A Delsarte–Yudin test of the axes through a regular simplex with 13 vertices as a ground state of (1 − r²)² on ℝP¹¹

N = 13 undirected axes in ℝ¹² act as classical particles. Two at an angle θ have the distance r = sin θ. The energy E sums (1 − r²)² over all 78 pairs, and E₀ is its minimum. The candidate is the axes through the vectors in ℝ¹³ with 1 entry 12 and 12 entries −1, normalized, in the hyperplane of zero sum.

Bounds are rounded outwards (lower ones down, upper ones up).

Each has squared length 156. Moving j of the positive entries, in C(1, j) C(12, j) ways, lowers the dot product by 169j, so the inner product of the unit vectors is 1 − (13/12)j. For axes these inner products are squared.

With t = cos²θ, a pair has f(t) = t². The zonal polynomials of ℝP¹¹ are P₁ = (12t − 1)/11, P₂ = (224t² − 84t + 3)/143, P₃ = (384t³ − 288t² + 48t − 1)/143, … Decimals are calculated from unrounded values, and then rounded.
t | partners n | f | P₁ | P₂ | P₃
1/144 | 12 | 1/20736 | −1/12 | 11/648 | −37/7776
So E/N = ½ Σ n f = 1/3456. The candidate's structure factors S_k = 1 + Σ n P_k are S₁ = 0, S₂ = 65/54, S₃ = 611/648, so it's a 1-design. Any configuration's S_k are sums of squares, and for h = Σ c_k P_k,
2E/N = 13c₀ − h(1) + Σ n (f − h) + Σ_(k≥1) c_k S_k.
A bound needs h ≤ f and c₁, c₂, … ≥ 0.

Equality needs h to touch f at the candidate's value of t, tangentially. That takes degree 1, which the design's strength covers. At t = 1/144, f = 1/20736 and f′ = 1/72, so the tangent is h = 23/20736 + (11/864) P₁. The slack f − h = (t − 1/144)² is nonnegative on [0, 1).

Hence E₀/N ≥ (13c₀ − h(1))/2 = (13 × 23/20736 − 287/20736)/2. Both slack sums vanish exactly on the candidate, so it is a ground state, and 0.000289351 ≤ E₀/N ≤ 0.000289352. Newton's products have no negative coefficient on P₁, P₂, …, so the proof works for every f with nonnegative derivatives: the candidate is universally optimal in Cohn and Kumar's sense.